Glauber dynamics of the hard-core gas on the Lieb lattice

Every site of the Lieb lattice (each corner site has 4 neighbours; each edge site has 2 neighbours) has a particle (●) or none (○). A configuration's weight has a factor 0 per bond with both ends occupied, 1/5 per particle on corner sites and 3 per particle on edge sites. At rate 1 each site is redrawn given the rest. Bound the generator's least nonzero decay rate Δ, for all large periodic systems whose sides are multiples of 6 cells.

All bounds and ranges are rounded outwards (lower limits down, upper ones up). The percentage width comes from the printed bounds.

Dobrushin's bound. A one-site difference between two coupled copies heals at rate 1. It spreads to a neighbour no faster than its influence, the total variation by which it changes that neighbour's law. So Δ ≥ 1 − Σ influence. Throughout, outside neighbours are treated as independent, even if shared or adjacent, which only adds cases. A site's law, as one neighbour (the partner) changes, with one row for each value of its odds:
other neighbours | odds ●:○ without the partner | P(●) if the partner is ●, ○ | influence
corner site:
●●● | 0:1 | 0, 0 | 0
○○○ | 1:5 | 0, 1/6 | 1/6
edge site:
● | 0:1 | 0, 0 | 0
○ | 3:1 | 0, 3/4 | 3/4
Here weighting corner and edge sites 3:1 multiplies each term by the neighbour's weight over the site's, and 1 − max((4/3)·3/4, 6·1/6) is 0, so it fails.

Pairs. Minus the generator is a sum H of projectors hₓ = 1 − (conditional average over site x), which commute unless adjacent, so H² ≥ H + Σ{h,h′} over bonds. Also {h,h′} ≥ −c(th + h′/t) for any t > 0, with c the two sites' maximal correlation given the rest. The largest distinct values:
their odds without each other | joint weights | c²
1:5, 3:1 | [[0,1], [15,5]] | 15²/(1·20·15·6) = 1/8
So c ≤ 0.3536. Then weighting corner and edge sites 7:5 multiplies each term by the neighbour's weight over the site's, and 1 − max((20/7)·0.3536, (14/5)·0.3536) is −9/875, so it fails.

Clusters. A semidefinite program shares the products in H² among the bonds and the connected sets of k sites, so that each set's Σb{h,h′} + Σah is ≥ 0 for every boundary. Then Δ ≥ 1 − Σa, summed over the sets that contain a site.
k | shapes | boundary cases | Δ ≥ (each a constant) | Δ ≥ (each a depends on the neighbours) | unknowns in the latter | seconds
2 | 1 | 3 | none | none | 2 | 0.01
3 | 2 | 11 | 0.292 | 0.292 | 10 | 0.03
4 | 2 | 18 | 0.435 | 0.435 | 16 | 0.04
5 | 4 | 36 | 0.577 | 0.577 | 35 | 0.1
Without the positive products of non-neighbours, k = 5 gives 0.139.

Upper bound. Δ ≤ ⟨H²⟩/⟨H⟩ for any test function. Take Σεₓuₓ, with u = 1, 0 on ●, ○ and ε alternating in sign, of size 4:1 on corner and edge sites. With dₓ = hₓuₓ, the ratio is 1 + 2Σ_bonds Re(ε*ε′)⟨dd′⟩/Σ_sites |ε|²⟨d²⟩. Each average lies between its extremes over all boundary conditions of a surrounding patch:
patch | ⟨d²⟩ corner | ⟨d²⟩ edge | ⟨dd′⟩ | Δ ≤
6 sites (0.01 s) | 0.0006 to 0.0451 | 0.168 to 0.188 | 0.0004 to 0.0298 | 0.989
10 sites (0.02 s) | 0.00065 to 0.00111 | 0.175 to 0.188 | 0.00046 to 0.0088 | 0.963
14 sites (0.03 s) | 0.00065 to 0.00111 | 0.1865 to 0.1873 | 0.000485 to 0.000728 | 0.961
20 sites (0.8 s) | 0.00065 to 0.00111 | 0.18713 to 0.18721 | 0.000488 to 0.000601 | 0.961
Per cell, the last is 1 + (−32·0.000488)/(16·0.00111 + 2·0.18721). So 0.577 ≤ Δ ≤ 0.961, a width of 40% of the upper bound.